A strict-correlation bound on the ground state of two electrons hopping on 11 sites of a square lattice

A finite lattice model has two spin-½ electrons, at most two per site. The sites are A (2,0), B (1,1), C (2,1), D (3,1), E (0,2), F (1,2), G (3,2), H (1,3), J (2,3), K (0,4), L (1,4):

      A
    B C D
  E F   G
    H J
  K L

The gate-screened pair energy 100(1/r − 1/√(r² + 4)) is rounded to w = 55, 30, 15, 11, 6, 6, 5, 3, 2, 2, 2 at squared distances r² = 1, 2, 4, 5, 8, 9, 10, 13, 17, 18, 20. A pair on one site has w = 80. With n_i counting the particles on site i, the Hamiltonian is Ĥ = T + W, where W is the total repulsion and T hops with amplitude −t = −5 along the bonds AC, BC, BF, CD, DG, EF, FH, HJ, HL, KL. E₀ is its lowest eigenvalue.

Bounds are rounded outwards (lower ones down, upper ones up). Gaps come from the printed numbers.

The pair energies are
   A  B  C  D  E  F  G  H  J  K  L
A 80 30 55 30  6 11 11  5  6  2  2
B    80 55 15 30 55 11 15 11  5  6
C       80 55 11 30 30 11 15  3  5
D          80  5 11 55  6 11  2  3
E             80 55  6 30 11 15 11
F                80 15 55 30 11 15
G                   80 11 30  3  6
H                      80 55 30 55
J                         80 11 30
K                            80 55
L                               80

Upper bounds. Without hopping, a best configuration (list of occupied sites) is AK, with repulsion 2, so E₀ ≤ 2. A trial vector from diagonalizing 121 states of least |S_z| gives E₀ ≤ −12.35, with ⟨n⟩ = A 0.18, B 0.08, C 0.37, D 0.30, E 0.003, F 0.02, G 0.06, H 0.15, J 0.02, K 0.35, L 0.47. Gaps are relative to the 14.35 that hopping gains.

Lower bounds. For any potential u, Ĥ = (T + Σ u_i n_i) + (W − Σ u_i n_i). The first part describes free fermions, and is at least the sum of its lowest filled levels, which are rounded down here. The second is classical, and is at least its minimum over the 66 configurations.
1. Take u = 0. The filled levels sum to −2·10.81 = −21.62. The classical minimum is 2, at AK (tied with AL and DK). So E₀ ≥ −19.62 (gap 51%).
2. Take the mean field of the trial occupations, Σ_{j≠i} w_ij ⟨n_j⟩ + 40⟨n_i⟩, rounded and shifted: u = (16, 16, 27, 20, 0, 16, 13, 27, 14, 21, 25). The filled levels sum to −2·1.65 = −3.30. The classical minimum is 5 − 52 = −47, at CL. So E₀ ≥ −50.30 (gap 264%).
3. Maximize over u, which is Kohn–Sham theory with the strictly correlated functional, and round: u = (1.4, 5.4, 4.4, 2.4, 3, 10, 4.4, 5, 6, 0, 2). The filled levels sum to −2·6.24 = −12.48. The classical minimum is 5 − 6.4 = −1.4, at AH (tied with 10 others). So E₀ ≥ −13.88 (gap 11%).

Before u is rounded, mixtures of the free ground states and of the classical minima share one density, A 0.16, B 0.17, C 0.38, D 0.24, E 0.03, F 0.11, G 0.05, H 0.25, J 0.04, K 0.22, L 0.34 (uncertified; rounding makes them total 1.99). The determinant of the filled levels is itself a trial state, with energy at most 10.2, which is worse than not hopping at all. The gap of 1.53 has two sources: the trial vector lies 0.89 above step 3's sum of levels and 0.64 above its classical minimum. Eight of the vector's likeliest configurations are
configuration | repulsion W | Σu | W − Σu above its minimum | probability
CL | 5 | 6.4 | 0 | 0.175
CK | 3 | 4.4 | 0 | 0.139
DL | 3 | 4.4 | 0 | 0.135
DK | 2 | 2.4 | 1 | 0.097
AL | 2 | 3.4 | 0 | 0.084
AK | 2 | 1.4 | 2 | 0.053
DH | 6 | 7.4 | 0 | 0.051
CH | 11 | 9.4 | 3 | 0.049

Changing the hopping, with u optimized anew and each gap relative to that hopping's gain:
t | E₀ ≥, with u = 0 | E₀ ≥, best u | E₀ ≤ | gap
1 | −2.4 | −0.267 | 0.072 | 18%
3 | −11.0 | −6.52 | −5.79 | 9.4%
5 | −19.7 | −13.88 | −12.35 | 11%
10 | −41.3 | −33.77 | −30.04 | 12%
30 | −127.7 | −118.12 | −107.30 | 9.9%
100 | −430.1 | −418.48 | −399.57 | 4.7%